An electron and a repulsive charge in a hard sphere with an electric field

In atomic units and without spin, H = ½p² + 1/r + 20z in the continuum ball r < 1, with ψ = 0 at its wall. Enclose E, the lowest level with L_z = 0. Levels are counted within that sector.

Bounds are rounded outwards (lower ones and floors down, upper ones up). Gaps come from the printed numbers.

Split off U = 20z, which is at least −20 in the ball. The rest separates, and local energies bound its first levels:
level | orbital | at least | with U = −20
1 | 1s | 7.27 | −12.73
2 | 2p | 11.92 | −8.08
3 | 3d | 18.23 | −1.77
4 | 2s | 22.79 | 2.79
5 | 4f | 25.92 | 5.92
6 | 3p | 32.17 | 12.17
7 | 5g | 34.91 | 14.91

Try f = (1 − r)Y(0, 0), where Y(ℓ, m) are normalized spherical harmonics with Condon–Shortley signs.
  zY(0, 0) = r[(√3/3)Y(1, 0)], and ⟨r⟩ = 1/2.
With ⟨½p²⟩ = 5 and ⟨1/r⟩ = 5/2, E ≤ 5 + 2.5 ≤ 7.50, and the variance is 51.84. Temple's bound E ≥ ⟨H⟩ − variance/(ρ − ⟨H⟩) needs a floor ρ under level 2 but above ⟨H⟩, and −8.08 is too low.

To raise it, replace U by sU − 20(1 − s), so that every level rises with s. A floor ρ for one level then stays valid at larger s. There, each negative root of (H − ρ)v = μ(H − ρ)²v in a basis gives a floor ρ + 1/μ for one of the levels below (Lehmann). With 105 polynomials, and each s chosen beforehand from their Ritz values:
s | floor used | new floors, from level 1 | seconds, given the matrices
0.1 | 14.91 for level 7 | −10.82, −6.07, 0.23, 4.77, 7.92, 14.17 | 0.006
0.35 | 14.17 for level 6 | −6.71, −1.01, 5.24, 9.50, 12.93 | 0.006
0.5 | 12.93 for level 5 | −4.59, 1.93, 8.23, 12.22 | 0.005
0.65 | 12.22 for level 4 | −2.64, 4.74, 11.19 | 0.006
1 | 11.19 for level 3 | 1.42, 10.73 | 0.006
With ρ = 10.73 as the floor for level 2, the single function f gives about 7.500 − 51.84/3.23, so E ≥ −9. Four orthogonal functions, each normalized, do better:
function | row of H | row of H² | coefficient
(1 − r)Y(0, 0) | 7.50, −1.32, 6.17, 0 | 108.10, −40.95, 118.81, 41.15 | 10
(1 − r)(r − 1/2)Y(0, 0) | −1.32, 24.50, 4.08, 0 | −40.95, 912.44, 151.05, 43.55 | 1
r(1 − r)Y(1, 0) | 6.17, 4.08, 12.25, 6.67 | 118.81, 151.05, 278.50, 220.00 | −5
r²(1 − r)Y(2, 0) | 0, 0, 6.67, 19.50 | 41.15, 43.55, 220.00, 613.07 | 1
That mixture has ⟨H⟩ ≈ 349.35/127 ≈ 2.75, ⟨H²⟩ ≈ 3797.61/127 ≈ 29.90 and variance 22.3, so −0.1 ≤ E ≤ 2.8.

Lehmann's lower bound is Temple's for the best mixture. Here it and Ritz's upper bound use polynomials in r, x, y and z that vanish at the wall, and Δ ≈ 9.30 is the distance to level 2.
degree | functions | Lehmann from 10.73 | Ritz | gap/Δ | seconds, given the matrices
1 | 1 | −9 | 8 | 1.8 | 0.004
2 | 3 | −0.2 | 2.8 | 0.32 | 0.003
3 | 6 | 1.05 | 1.75 | 0.075 | 0.003
4 | 10 | 1.403 | 1.478 | 0.0081 | 0.003
5 | 15 | 1.4256 | 1.4332 | 8.2e-4 | 0.005
7 | 28 | 1.429663 | 1.429743 | 8.6e-6 | 0.005
9 | 45 | 1.4297257 | 1.4297270 | 1.4e-7 | 0.006
The first floor, −8.08, is below E itself.

The best function has ⟨z⟩ ≈ −0.455 (f has 0), and its largest weights are 0.5023 on Y(0, 0), 0.4076 on Y(1, 0), 0.0822 on Y(2, 0), 0.0075 on Y(3, 0) and 3.7e-4 on Y(4, 0) (uncertified).

Scaling the applied field:
factor | steps in s | level 2's floor before | after | lower | upper
0.1 | 1 | 9.92 | 11.93 | 7.1876 | 7.1877
0.3 | 1 | 5.92 | 11.68 | 6.5411 | 6.5412
0.7 | 4 | −2.08 | 11.64 | 3.9781 | 3.9782
1 | 5 | −8.08 | 10.73 | 1.4297 | 1.4298
1.3 | 6 | −14.08 | 9.31 | −1.4388 | −1.4387